A ring of 23 squares around 1/10 of a flux quantum

· A B C D E
F G H I J K
L M ○ ○ N O
P Q ○ ○ R ·
S T U V W ·

A flux f = 1/10 threads the hole ○, and the lettered unit squares are field-free, with Neumann walls. Bound the lowest eigenvalue λ₁ of the continuum magnetic Laplacian.

Bounds, including those on the difference between two levels, are rounded outwards (lower ones down, upper ones up). Gaps and that difference come from the printed bounds.

For an upper bound, let ψ have constant modulus, and let its phase change only across the strips from the hole to the outside: R, U and V of length 1; BH, CI, LM, NO and PQ of length 2. They add like resistors, to Σ1/length = 11/2, so λ₁ ≤ (π/5)²/(23×11/2) ≤ 0.00313.

From below, split ψ into its means on the squares and a remainder, which costs at least π². That gives 1/λ₁ ≤ 1/a + 1/π², where a is the lowest level of the squares' graph Laplacian, with the phase π/5 on TU. Less 0.00182, that matrix has these Gaussian pivots:

square | neighbours | diagonal | pivot
A | B G | 1.99818 | 1.998
B | A C H | 2.99818 | 2.498
C | B D I | 2.99818 | 2.598
D | C E J | 2.99818 | 2.613
E | D K | 1.99818 | 1.616
F | G L | 1.99818 | 1.998
G | A F H M | 3.99818 | 2.879
H | B G I | 2.99818 | 1.993
I | C H J | 2.99818 | 1.792
J | D I K N | 3.99818 | 2.666
K | E J O | 2.99818 | 1.715
L | F M P | 2.99818 | 2.367
M | G L Q | 2.99818 | 1.803
N | J O R | 2.99818 | 2.462
O | K N | 1.99818 | 0.720
P | L Q S | 2.99818 | 2.404
Q | M P T | 2.99818 | 1.705
R | N W | 1.99818 | 1.183
S | P T | 1.99818 | 1.399
T | Q S U | 2.99818 | 1.141
U | T V | 1.99818 | 1.122
V | U W | 1.99818 | 1.107
W | R V | 1.99818 | 0.00016

All 23 are positive, so a > 0.00182 and λ₁ ≥ 0.00181. On Crouzeix–Raviart triangles of diameter h:

h | edges | Liu's bound | linear Ritz | gap/Ritz | time
1 | 153 | 0.00195 | 0.00232 | 16% | 30 ms
1/2 | 582 | 0.00205 | 0.00220 | 6.8% | 50 ms
1/4 | 2268 | 0.002090 | 0.002148 | 2.7% | 90 ms
1/8 | 8952 | 0.002106 | 0.002130 | 1.1% | 0.4 s

Given Liu's bound on a higher level, Lehmann–Goerisch with quartic elements encloses two.

f | graph bound | given | λ₁ | λ₂ | strips' bound
1/10 | 0.00181 | λ₃ ≥ 0.299 | 0.002117 to 0.002118 | 0.1693 to 0.1694 | 2π²/6325 ≤ 0.00313
1/5 | 0.00719 | λ₃ ≥ 0.335 | 0.008361 to 0.008362 | 0.1430 to 0.1431 | 8π²/6325 ≤ 0.0125
3/10 | 0.0156 | λ₃ ≥ 0.377 | 0.01826 to 0.01827 | 0.1156 to 0.1157 | 18π²/6325 ≤ 0.0281
2/5 | 0.0257 | λ₃ ≥ 0.42 | 0.03020 to 0.03021 | 0.09246 to 0.09248 | 32π²/6325 ≤ 0.0500
9/20 | 0.0299 | λ₃ ≥ 0.437 | 0.03520 to 0.03521 | 0.08459 to 0.08460 | 81π²/12650 ≤ 0.0632
1/2 | 0.0316 | λ₃ ≥ 0.444 | 0.03730 to 0.03731 | 0.08153 to 0.08154 | 2π²/253 ≤ 0.0781

At f = 1/2 they avoid crossing by 0.0442 to 0.0443, and the lower quartic state has these probabilities, in percent and uncertified:

  · 6.4 6.4 6.2 5.9 5.8
5.7 6.0 6.2 5.9 5.3 5.2
5.1 5.1   ○   ○ 3.7 4.3
4.1 3.7   ○   ○ 1.6   ·
3.5 2.5 0.9 0.1 0.4   ·